Intermediate Hamiltonians for a potential that changes its power in two dimensions

In the continuum in two dimensions, H = −∇² + V(r) (ħ = 1, mass ½), with V(r) = 0.5r⁴/(1 + r²). Bound the lowest level E with m = 0 and with |m| = 1, by splitting off a solvable harmonic Hamiltonian H₀ and projecting the rest on N functions. Errors, in brackets, are relative to the kinetic energy.

Bounds are rounded outwards (lower ones down, upper ones up). Errors come from the printed numbers.

Write H = H₀ + W with W > 0. By Cauchy–Schwarz, W ≥ Σ|i⟩(B⁻¹)ᵢⱼ⟨j| for any N functions, where Bᵢⱼ = ⟨i|1/W|j⟩. Bazley takes H₀'s lowest eigenstates, so the levels are bounded below by those of an N×N matrix, but capped at the first level of H₀ that is left out. Ritz's upper bound uses ⟨i|W|j⟩ in place of B⁻¹. Integrals and eigenvalues are enclosed in interval arithmetic, and errors are measured from the middle of a validated node count's interval. The tables give that matrix's lowest eigenvalue, the cap, and the resulting bounds.

For m = 0, 1.17463635 < E < 1.17463636, with a kinetic energy near 0.660, and the next level is between 3.910014 and 3.910015, with a kinetic energy near 2.09. The base potential 0.49r² − 0.37 leaves W = 0.01(37 − 12r² + r⁴)/(1 + r²). H₀'s levels begin 1.03, 3.83 and 6.63, and its first two reduced radial functions are √r e^(−7r²/20) and (1 − 7r²/10)√r e^(−7r²/20). In the first, ⟨1/W⟩ ≈ 30.80872, whose inverse 0.0324583 replaces ⟨W⟩ ≈ 0.147723. For N = 2, with normalized functions, B ≈ [[30.80872, −61.39304], [−61.39304, 181.3378]] and B⁻¹ ≈ [[0.0997633, 0.0337755], [0.0337755, 0.0169495]].
N | matrix's lowest | cap | lower | Ritz | lower, next level
1 | 1.0625 | 3.83 | 1.062 (17%) | 1.1778 (0.48%) | 3.830 (3.8%)
2 | 1.1293 | 6.63 | 1.129 (6.9%) | 1.17517 (0.081%) | 3.847 (3.0%)
3 | 1.1604 | 9.43 | 1.160 (2.2%) | 1.17476 (0.019%) | 3.863 (2.2%)
4 | 1.16919 | 12.23 | 1.1691 (0.84%) | 1.174675 (0.0059%) | 3.892 (0.86%)
6 | 1.17352 | 17.83 | 1.1735 (0.17%) | 1.1746421 (0.00087%) | 3.9064 (0.17%)

Lowering the base to 0.49r² − 4.6 makes W more nearly constant, but lowers the caps. In its lowest state, ⟨1/W⟩ ≈ 0.22855694, whose inverse 4.375277 replaces ⟨W⟩ ≈ 4.37772. For N = 2, with normalized functions, B ≈ [[0.22855694, −0.0043722699], [−0.0043722699, 0.23223202]] and B⁻¹ ≈ [[4.3768537, 0.082403735], [0.082403735, 4.3075898]].
N | matrix's lowest | cap | lower | Ritz | lower, next level
1 | 1.175277 | −0.4 | −0.40 (239%) | 1.1778 (0.48%) | −0.40 (206%)
2 | 1.174369 | 2.4 | 1.17436 (0.042%) | 1.17517 (0.081%) | 2.40 (72%)
3 | 1.174484 | 5.2 | 1.17448 (0.024%) | 1.17476 (0.019%) | 3.90968 (0.016%)
4 | 1.1745618 | 8 | 1.174561 (0.011%) | 1.174675 (0.0059%) | 3.90980 (0.010%)
6 | 1.1746171 | 13.6 | 1.174617 (0.0029%) | 1.1746421 (0.00087%) | 3.909955 (0.0028%)
The cap sets the lower bound on E at N = 1.
The lowered base gives the better lower bound on E at N = 2, 3, 4 and 6.

For |m| = 1, 2.49302610 < E < 2.49302612, with a kinetic energy near 1.37, and the next level is between 5.288228 and 5.288230, with a kinetic energy near 2.79. With the base 0.49r² − 0.37, H₀'s levels begin 2.43, 5.23 and 8.03, and its first two reduced radial functions are r^(3/2) e^(−7r²/20) and (1 − 7r²/20)r^(3/2) e^(−7r²/20). In the first, ⟨1/W⟩ ≈ 92.2018, whose inverse 0.0108458 replaces ⟨W⟩ ≈ 0.0641653. For N = 2, with normalized functions, B ≈ [[92.20176, −106.4402], [−106.4402, 179.9464]] and B⁻¹ ≈ [[0.0341983, 0.0202286], [0.0202286, 0.0175227]].
N | matrix's lowest | cap | lower | Ritz | lower, next level
1 | 2.4408 | 5.23 | 2.440 (3.9%) | 2.4942 (0.086%) | 5.230 (2.1%)
2 | 2.4641 | 8.03 | 2.464 (2.1%) | 2.49333 (0.022%) | 5.247 (1.5%)
3 | 2.48372 | 10.83 | 2.4837 (0.68%) | 2.493100 (0.0054%) | 5.251 (1.3%)
4 | 2.48943 | 13.63 | 2.4894 (0.26%) | 2.493050 (0.0017%) | 5.274 (0.51%)
6 | 2.492277 | 19.23 | 2.49227 (0.055%) | 2.4930298 (0.00027%) | 5.2853 (0.10%)

Lowering the base to 0.49r² − 4.6 makes W more nearly constant, but lowers the caps. In its lowest state, ⟨1/W⟩ ≈ 0.232929, whose inverse 4.29315 replaces ⟨W⟩ ≈ 4.29417. For N = 2, with normalized functions, B ≈ [[0.23292921, −0.0025986785], [−0.0025986785, 0.23327573]] and B⁻¹ ≈ [[4.2936835, 0.047831392], [0.047831392, 4.2873054]].
N | matrix's lowest | cap | lower | Ritz | lower, next level
1 | 2.493150 | 1 | 1.00 (109%) | 2.4942 (0.086%) | 1.00 (154%)
2 | 2.492865 | 3.8 | 2.49286 (0.012%) | 2.49333 (0.022%) | 3.80 (53%)
3 | 2.4929322 | 6.6 | 2.492932 (0.0069%) | 2.493100 (0.0054%) | 5.28798 (0.0089%)
4 | 2.4929793 | 9.4 | 2.492979 (0.0034%) | 2.493050 (0.0017%) | 5.28807 (0.0057%)
6 | 2.4930136 | 15 | 2.493013 (0.00096%) | 2.4930298 (0.00027%) | 5.288182 (0.0017%)
The cap sets the lower bound on E at N = 1.
The lowered base gives the better lower bound on E at N = 2, 3, 4 and 6.